Quantum Max Cut on a graph with 6 vertices and 7 edges, with weights

On 6 qubits, hᵢⱼ = (1 − SWAPᵢⱼ)/2 projects on a singlet. Bound the top eigenvalue λ of Σ w hᵢⱼ over the 7 edges:
w = 2 on 2–3, 2–6
w = 1 on 1–2, 2–4, 3–4, 4–5, 5–6

Bounds are rounded outwards (lower ones down, upper ones up). Percentages come from the printed bounds, and the share of λ that the matching achieves is rounded down.

Any state's score bounds λ from below. A maximum cut, {1,3,4,6} | {2,5}, misses 3–4, and scores 8/2 as a product state. Singlets on the matching 2–6, 3–4 leave 1/4 on the other edges, and score 3 + 6/4 = 4.5.

From above, a star of d edges has Σh ≤ (d+1)/2, so the positive parts of 2⟨h⟩ − 1 form a fractional matching. Its dual, yᵢ + yⱼ ≥ w with y = 3/2 on {2} and 1/2 on {3,4,5,6} (0 elsewhere), gives λ ≤ (9 + 3.5)/2 = 6.25.

Squares of Hermitian operators are nonnegative, and expand by h² = h and {hᵢⱼ, hᵢₖ} = (hᵢⱼ + hᵢₖ − hⱼₖ)/2.
  (8 − 3(h₁₂ + h₂₃) − 6h₂₆)² = 64 − 25.5(h₁₂ + h₂₃) − 42h₂₆ − 4.5h₁₃ − 9(h₁₆ + h₃₆), weight 12
  (4 − 3h₄₅ − 2h₅₆)² = 16 − 12h₄₅ − 9h₅₆ − 3h₄₆, weight 25
  (6 − 5h₂₆ − 3h₅₆)² = 36 − 27.5h₂₆ − 19.5h₅₆ − 7.5h₂₅, weight 4
  (3 − 2(h₂₃ + h₂₄ + h₃₄))² = 9 − 6(h₂₃ + h₂₄ + h₃₄), weight 51
The weighted sum is ≥ 0, with constant 12×64 + 25×16 + 4×36 + 51×9 = 1771. Dropping non-edges, each coefficient of −h should reach 306w:
  1–2: 12×25.5 = 306
  2–3: 12×25.5 + 51×6 = 612
  2–4: 51×6 = 306
  2–6: 12×42 + 4×27.5 = 614
  3–4: 51×6 = 306
  4–5: 25×12 = 300, short by 6
  5–6: 25×9 + 4×19.5 = 303, short by 3
Since h ≤ 1, λ ≤ (1771 + 9)/306 < 5.8170.

Diagonalization certifies 5.35014 ≤ λ ≤ 5.35015. Measured from the lower end, the stars are 17% off and these squares 8.7%. At level k of a hierarchy, a semidefinite program finds the best sum of squares of degree-k polynomials in Paulis or swaps:
  Pauli level 1 (15 moments): λ ≤ 7.5454, 41% off
  swap level 1 (60 moments): λ ≤ 5.3902, 0.75% off
  Pauli level 2 (60 moments): λ ≤ 5.3589, 0.16% off
  swap level 2 (75 moments, 0.2 s): λ ≤ 5.35015, <0.001% off

Uncertified ⟨h⟩ at swap level 1 (in brackets, the top eigenstate): 0.53 (0.50) on 1–2, 0.63 (0.69) on 2–3, 0.39 (0.44) on 2–4, 0.72 (0.70) on 2–6, 0.34 (0.17) on 3–4, 0.81 (0.91) on 4–5, 0.62 (0.54) on 5–6. The relaxation puts 4.034 on the 10 pairs within {2…6}, where a total spin ≥ 1/2 allows (5 − 1)(5 + 3)/8 = 4. That constraint alone gives 5.3876, closing 6% of the gap.

Total spin 3 scores 0. For each lower total spin S, the top eigenvalue, and its bound from swap level 1 with ⟨hS²⟩ = S(S+1)⟨h⟩ imposed:
  S = 2, irrep [5,1], dimension 6 − 1 = 5: x/2 ≈ 3.952, where x⁴ − 16x³ + 83x² − 162x + 93 = 0; bound 3.952
  S = 1, irrep [4,2], dimension 15 − 6 = 9: 5.350; bound 5.358
  S = 0, irrep [3,3], dimension 20 − 15 = 5: x/2 ≈ 5.081, where x² − 14x + 39 = 0; bound 5.085
Only S = 1 has a bound reaching λ.

By the printed squares alone, the matching achieves 4.5/5.8170 ≥ 77.3% of λ.